A Delsarte–Yudin test of the 2-element subsets of 18 objects with all antipodes as a ground state of 1/(r² + 1)² on S¹⁶

N = 306 classical particles lie on the unit sphere in ℝ¹⁷, and r is the chord between two. The energy E sums 1/(r² + 1)² over all 46665 pairs, and E₀ is its minimum. The candidate is the vectors in ℝ¹⁸ with 2 entries 16 and 16 entries −2, normalized, in the hyperplane of zero sum, together with their negatives.

Bounds are rounded outwards (lower ones down, upper ones up). Unlike other decimals, differences from a bound (also as percentages) use its printed value.

Each has squared length 576. Moving j of the positive entries, in C(2, j) C(16, j) ways, lowers the dot product by 324j, so the inner product of the unit vectors is 1 − (9/16)j. The negatives repeat each count with the opposite sign.

With t = x·y = 1 − r²/2, a pair has f(t) = 1/(3 − 2t)². The zonal polynomials of S¹⁶ are P₁ = t, P₂ = (17t² − 1)/16, P₃ = (19t³ − 3t)/16, P₄ = (133t⁴ − 38t² + 1)/96, P₅ = (161t⁵ − 70t³ + 5t)/96, … Decimals are calculated from unrounded values, and then rounded.
t | partners n | f | P₂ | P₃ | P₄ | P₅
−1 | 1 | 1/25 | 1 | −1 | 1 | −1
−7/16 | 32 | 64/961 | 577/4096 | −1141/65536 | −0.014592 | 0.011393
−1/8 | 120 | 16/169 | −47/1024 | 173/8192 | 599/131072 | −5387/1048576
1/8 | 120 | 16/121 | −47/1024 | −173/8192 | 599/131072 | 5387/1048576
7/16 | 32 | 64/289 | 577/4096 | 1141/65536 | −0.014592 | −0.011393
So E/N = ½ Σ n f = 18.24317. The candidate's structure factors S_k = 1 + Σ n P_k are S₁ = 0, S₂ = 0, S₃ = 0, S₄ = 70875/32768, S₅ = 0, so it's a 3-design. Any configuration's S_k are sums of squares, and for h = Σ c_k P_k,
2E/N = 306c₀ − h(1) + Σ n (f − h) + Σ_(k≥1) c_k S_k.
A bound needs h ≤ f and c₁, c₂, … ≥ 0.

In an ideal 4-design, the 305 partners would have Σt = −1, Σt² = 17, Σt³ = −1, Σt⁴ = 35/19. Radau quadrature puts them at −1 and the roots of 19t² − 1, that is at −1, −0.2294, 0.2294, with weights 1, 152, 152. Let h touch f nearby. The divided differences of f at −1, −1/4, −1/4, 1/4, 1/4 are
order 0: 1/25, 4/49, 4/49, 4/25, 4/25
order 1: 68/1225, 32/343, 192/1225, 32/125
order 2: 432/8575, 1088/8575, 1216/6125
order 3: 2624/42875, 6144/42875
order 4: 2816/42875
Newton's products expand as
t + 1 = 1 + P₁
(t + 1)(t + 1/4) = 21/68 + (5/4) P₁ + (16/17) P₂
(t + 1)(t + 1/4)² = 41/272 + (219/304) P₁ + (24/17) P₂ + (16/19) P₃
(t + 1)(t + 1/4)²(t − 1/4) = 97/20672 + (145/1216) P₁ + (53/119) P₂ + (20/19) P₃ + (96/133) P₄
So h = 0.1206018 + (138816/814625) P₁ + (6656/40817) P₂ + (98304/814625) P₃ + 0.04740762 P₄. The slack f − h = (256/42875)(t + 1)(t + 1/4)²(t − 1/4)²(20 − 11t)/(3/2 − t)² is nonnegative on [−1, 1). Hence E₀/N ≥ (306c₀ − h(1))/2 ≈ (306 × 0.1206018 − 1067/1715)/2, and
18.140 ≤ E₀/N ≤ 18.244.

These bounds differ by 0.104, which is 49% of the 0.214 saved over random positions. Of the slack, 5.8% comes from t = −7/16, 5.5% from t = −1/8, 8.5% from t = 1/8, 30.0% from t = 7/16 and 50.2% from S₄.

Lower degrees give 16.8 (degree 1, contacts at −0.003), 17.55 (degree 2, contacts at −1, 0.053) and 18.11 (degree 3, contacts at −0.265, 0.21).